Ising model on the two-sublattice honeycomb lattice, with J₁, W₁, W₂ and h

The infinite two-sublattice honeycomb lattice consists of the integer points (x, y) with x − y ≡ 1 (type A) or 2 (type B) mod 3, with metric R² = x² + xy + y². Each site has a spin σ = ±1, and H = Σ J σᵢσⱼ + Σ W σᵢσⱼσₖ − Σ h σᵢ, counting each pair once, with couplings labelled by symmetry class. W₁ acts on every image of the triangle (1,0), (0,1), (0,2) (3/2 per site). W₂ acts on every image of the triangle (1,0), (2,0), (0,1) (3/2 per site).

class | R² | example | pairs per site
1 | 1 | (1,0) to (0,1), A–B | 3/2

Bound the ground-state energy per site, E₀, for (J₁, W₁, W₂, h) = (3, 1, 1, 10), (6, 2, 1, 31) and (10, 3, 2, 21).

With spatial averages M = ⟨σ⟩, C = ⟨σᵢσⱼ⟩ and T = ⟨σᵢσⱼσₖ⟩, the energy per site is E = (3/2)J₁C₁ + (3/2)W₁T₁ + (3/2)W₂T₂ − (1/2)hM_A − (1/2)hM_B. An inequality that holds in every state of a small cluster can be averaged over all the cluster's symmetry images. That makes it a linear constraint on these moments in any configuration, periodic or not. Below, a, b, c, … are the values on a cluster's sites, in order, and brackets give the classes of their pairs. Each step adds a constraint that the last optimum violates, and minimizes E again. The steps were picked from a wider search, with the final certificate known.

For (3, 1, 1, 10), E = −5M_A − 5M_B + (9/2)C₁ + (3/2)T₁ + (3/2)T₂. Term by term, E ≥ −35/2 at the moments (M_A, M_B, C₁, T₁, T₂) = (1, 1, −1, −1, −1).
On the pair a (1,0), b (0,1) [types AB; in class 1], L₁ = ⟨(1−a)(1−b)⟩ = 1 − M_A − M_B + C₁ ≥ 0. It was −2 at the last optimum; now linear programming gives E ≥ −17/2 at (1, 1, 1, −1, −1).
On the triangle a (1,0), b (0,1), c (0,2) [types ABA], add these lines, whose means follow the arrows:
  −(a + c) → −2M_A
  −(ab + bc) → −2C₁
  2abc → 2T₁
Over 2³ states the least sum is −2, so L₂ = 1 − M_A − C₁ + T₁ ≥ 0. It was −2; now E ≥ −8 at (0, 1, 0, −1, −1).
On (1,0), (2,0), (0,1) [types ABB], add:
  −(b + c) → −2M_B
  −(ab + ac) → −2C₁
  2abc → 2T₂
Over 2³ states the least sum is −2, so L₃ = 1 − M_B − C₁ + T₂ ≥ 0. It was −1; now E ≥ −47/6 at (1/3, 1/3, −1/3, −1, −1).
On the centred triangle a (1,−1), b (1,0), c (2,0), d (0,1) [types BABB], add:
  −b → −M_A
  abc + abd + bcd → 3T₂
Over 2⁴ states the least sum is −2, so L₄ = 2 − M_A + 3T₂ ≥ 0. It was −4/3; now E ≥ −15/2 at (−1, 1, −1, −1, −1).
On the centred triangle a (1,0), b (−1,1), c (0,1), d (0,2) [types AABA], add:
  −c → −M_B
  abc + acd + bcd → 3T₁
Over 2⁴ states the least sum is −2, so L₅ = 2 − M_B + 3T₁ ≥ 0. It was −2; now E ≥ −13/2 at (1, −1, −1, −1, −1/3).
The certificate is E + 13/2 = (9/2)L₁ + (1/2)L₄ + (1/2)L₅, in which no term is negative. From above, a search of periodic cells suggests σ = −1 only at (1,0), (1,2), with periods (2,2), (−2,4) (8-site 2×2 cell). Per cell 6 of 12 pairs are antiparallel, and the moments are (1/2, 1/2, 0, −1/2, −1/2), so E₀ = −13/2.
Relative to the ordering energy (a uniformly random configuration’s energy minus this one’s), 13/2, the gap went 169%, 31%, 23%, 21%, 15%, 0, and dropping one constraint reopens it to 138% (L₁), 15% (L₄) or 15% (L₅). The simpler choice of σ = −1 only at (1,0), with periods (3,0), (0,3) (6-site √3×√3 cell) has moments (1/3, 1, 1/3, −1/3, 1/3), so the certificate's nonzero term is L₄ = 8/3, and it lies (1/2)·(8/3) = 4/3 above the lower bound.

For (6, 2, 1, 31), E = −(31/2)M_A − (31/2)M_B + 9C₁ + 3T₁ + (3/2)T₂. With L₁ to L₅, E ≥ −109/6 at (1/3, 1, 1/3, −1/3, 1/3).
The certificate is E + 109/6 = 13L₁ + (5/2)L₂ + (3/2)L₃ + (1/6)L₅ + (5/6)(1 − M_B). Take σ = −1 only at (1,0), with periods (3,0), (0,3) (6-site √3×√3 cell). Per cell 3 of 9 pairs are antiparallel, which matches the optimum, so E₀ = −109/6.
Relative to the ordering energy, 109/6, dropping one constraint reopens the gap to 128% (L₁), 18% (L₂), 7.3% (L₃) or 1.8% (L₅). For general couplings the multipliers are (3J₁ + 3W₂ + h)/4 on L₁, (h − 3J₁ − 3W₂)/4 on L₂, 3W₂/2 on L₃, (3J₁ + 6W₁ + 3W₂ − h)/12 on L₅ and (2h − 6J₁ − 3W₁ − 15W₂)/6 on (1 − M_B). Varying h alone, the proof holds for 57/2 ≤ h ≤ 33. Below 57/2 the structure is beaten by σ = −1 only at (1,0), (1,2), with periods (2,2), (−2,4) (8-site 2×2 cell), with moments (1/2, 1/2, 0, −1/2, −1/2). Above 33 it is beaten by σ = +1 everywhere, with moments (1, 1, 1, 1, 1).

For (10, 3, 2, 21), E = −(21/2)M_A − (21/2)M_B + 15C₁ + (9/2)T₁ + 3T₂. With L₁ to L₅, E ≥ −41/2 at (1, −1, −1, −1, −1/3).
On the sites of L₃, add:
  b + c → 2M_B
  ab + ac → 2C₁
  2abc → 2T₂
Over 2³ states the least sum is −2, so L₆ = 1 + M_B + C₁ + T₂ ≥ 0. It was −4/3; now E ≥ −39/2 at (−1, 1, −1, −1/3, −1).
On the sites of L₂, add:
  a + c → 2M_A
  ab + bc → 2C₁
  2abc → 2T₁
Over 2³ states the least sum is −2, so L₇ = 1 + M_A + C₁ + T₁ ≥ 0. It was −4/3; now E ≥ −177/10 at (1/5, 1/5, −3/5, −3/5, −3/5).
On a (2,−2), b (0,−1), c (1,−1), d (3,−1), e (1,0), f (2,0), g (−1,1), k (0,1), l (2,1), m (0,2) [types AABAABABAA], add:
  6e + 3(a + b + d + g + l + m) → 24M_A
  4(c + f + k) → 12M_B
  9(ac + bc + df + fl + gk + km) + 2(ce + ef + ek) → 60C₁
  6(ab + dl + gm) + 3(ae + be + de + eg + el + em) − 12(ad + bg + lm) → 0, in a further class 2, with R² = 3
  9(ace + bce + def + efl + egk + ekm) + 6(abc + dfl + gkm) → 72T₁
  12(cef + cek + efk) → 36T₂
Over 2¹⁰ states the least sum is −84, so L₈ = 7 + 2M_A + M_B + 5C₁ + 6T₁ + 3T₂ ≥ 0. It was −4/5; now E ≥ −69/4 at (1/2, 0, −1/2, −2/3, −1/2).
The certificate is E + 69/4 = (183/16)L₁ + (3/16)L₄ + (3/8)L₅ + (3/4)L₆ + (9/16)L₈. Take σ = −1 only at (0,−1), (4,−1), (1,0), (−1,1), (3,1), (1,2), (−1,3), (2,3), (3,4), with periods (6,0), (0,6) (24-site 2√3×2√3 cell). Per cell 27 of 36 pairs are antiparallel, which matches the optimum, so E₀ = −69/4.
Relative to the ordering energy, 69/4, the gap went 19%, 13%, 2.6%, 0, and dropping one constraint reopens it to 123% (L₁), 1.4% (L₄), 0.48% (L₅), 1.4% (L₆) or 2.6% (L₈). As T₂ = −1/2 − (1/8)L₁ + (3/8)L₄ − (1/4)L₅ − (1/2)L₆ + (1/8)L₈, any configuration within ε of E₀ has −1/2 − (2/3)ε ≤ T₂ ≤ −1/2 + 2ε.

The searches whose results were kept took 0.4 s.